Temple's bound with a proved gap for the cation of borepin in the Hubbard model

The neutral parent is C₆H₇B, with the SMILES B1C=CC=CC=C1. Its seven heavy atoms, numbered in that order, have one π orbital each, and the seven bonds are 1–2–…–7 and 1–7. The Hamiltonian is H = −t Σ hᵢⱼ + Σ εᵢnᵢ + U Σ nᵢ↑nᵢ↓, where hᵢⱼ = Σσ (c†ᵢσ cⱼσ + h.c.) hops along a bond. Here t = 1 and U = 1.5, so energies are in units of t. The site energy εᵢ is 1.75 on boron 1, and 0 elsewhere.

With five π electrons and total spin 1/2, this finite lattice model has 490 multiplets, with energies E₀ ≤ E₁ ≤ …. We bound E₀ from both sides, using only products of the Hamiltonian with vectors.

Bounds are rounded outwards: lower ones (including Temple's ρ) down, and upper ones (the mean energies) up. Differences and percentages come from the printed numbers.

Temple's inequality says that a state with mean energy m and variance σ² gives E₀ ≥ m − σ²/(ρ − m), provided that m < ρ ≤ E₁. It follows from ⟨(H − E₀)(H − ρ)⟩ ≥ 0. A Ritz value for E₁ is an upper bound, so it can't serve as ρ. But the repulsion is positive, so no level Eⱼ falls as U grows, with the site energies held fixed, and at U = 0 all are known. The Hückel levels are −1.883, −1.247, −0.875, 0.445, 0.860, 1.802 and 2.648. Listing their occupations from the lowest up, the free doublets begin:

level | occupations | energy
E₀ | 221 | −7.135
E₁ | 212 | −6.763
E₂ | 122 | −6.127
E₃ | 2201 | −5.815
E₄–E₅ | 2111 | −5.443

The free E₁ gives ρ = −6.763, but at U = 1.5 the best trial state has m = −5.959753, which is above it. So start from E₃ ≥ −5.815 and raise U in steps, with the start and the steps planned from the numerical low spectrum up to the final U. Eⱼ ≥ x means that at most j levels lie below x, so finding i of them in a window under x leaves at most j − i below the window, there and at all larger U. Residuals verify each value to 10⁻⁴ (<0.01 s in all, without the planning).

U | known | eigenvalues found below that | conclusion
0.35 | E₃ ≥ −5.815 | −5.8235 | E₂ ≥ −5.824
1.2 | E₂ ≥ −5.824 | −5.8285 | E₁ ≥ −5.829

So ρ = −5.829 is valid at U = 1.5, whereas such a chain from E₂ is estimated to end near −6.15. The trial states are Lanczos vectors grown from the free ground doublet, which has Σ⟨nᵢ↑nᵢ↓⟩ = 0.0048 + 2×0.1373 + 2×0.1968 + 2×0.1266 = 0.9262, and so m ≈ −7.135 + 1.5×0.9262. The tridiagonal matrix begins with −5.75, −0.51, 0.93, 2.66, 2.10 on its diagonal and 1.02, 1.83, 3.39, 3.26 beside it. Lehmann's bound is Temple's for the vector of the same Krylov space that makes it highest. Widths are shares of the 0.215 that m gains in all.

Lanczos steps | m ≥ E₀ | σ² | ρ − m | Temple | width | Lehmann | width
0 | −5.745 | 1.03 | −0.084 | no bound | – | no bound | –
1 | −5.9354 | 0.113 | 0.1064 | −7.00 | 495% | −6.91 | 453%
2 | −5.9533 | 0.0325 | 0.1243 | −6.22 | 124% | −6.16 | 96%
3 | −5.958 | 0.00747 | 0.129 | −6.016 | 27% | −6.003 | 21%
4 | −5.9592 | 0.00233 | 0.1302 | −5.978 | 8.7% | −5.972 | 6.0%
6 | −5.9597 | 0.000253 | 0.1307 | −5.9617 | 0.93% | −5.9610 | 0.60%
8 | −5.959753 | 0.0000153 | 0.130753 | −5.95988 | 0.059% | −5.959840 | 0.040%

Taking E₀ ≈ −5.959753, after two steps the upper bound is off by 0.0065 and Temple's by 0.26. The inequality allows the admixed states to sit at ρ, 0.131 above E₀, while their typical excitation energy σ²/(m − E₀) is 0.0325/0.0065 ≈ 5.0. The numerical E₁ ≈ −5.638 in place of ρ would narrow Temple's last bracket by a factor of 2.46. Temple's last bound is −5.95988, and Lehmann's best gives −5.959840 ≤ E₀ ≤ −5.959753. This doublet is nondegenerate, with the next at least 0.130753 higher.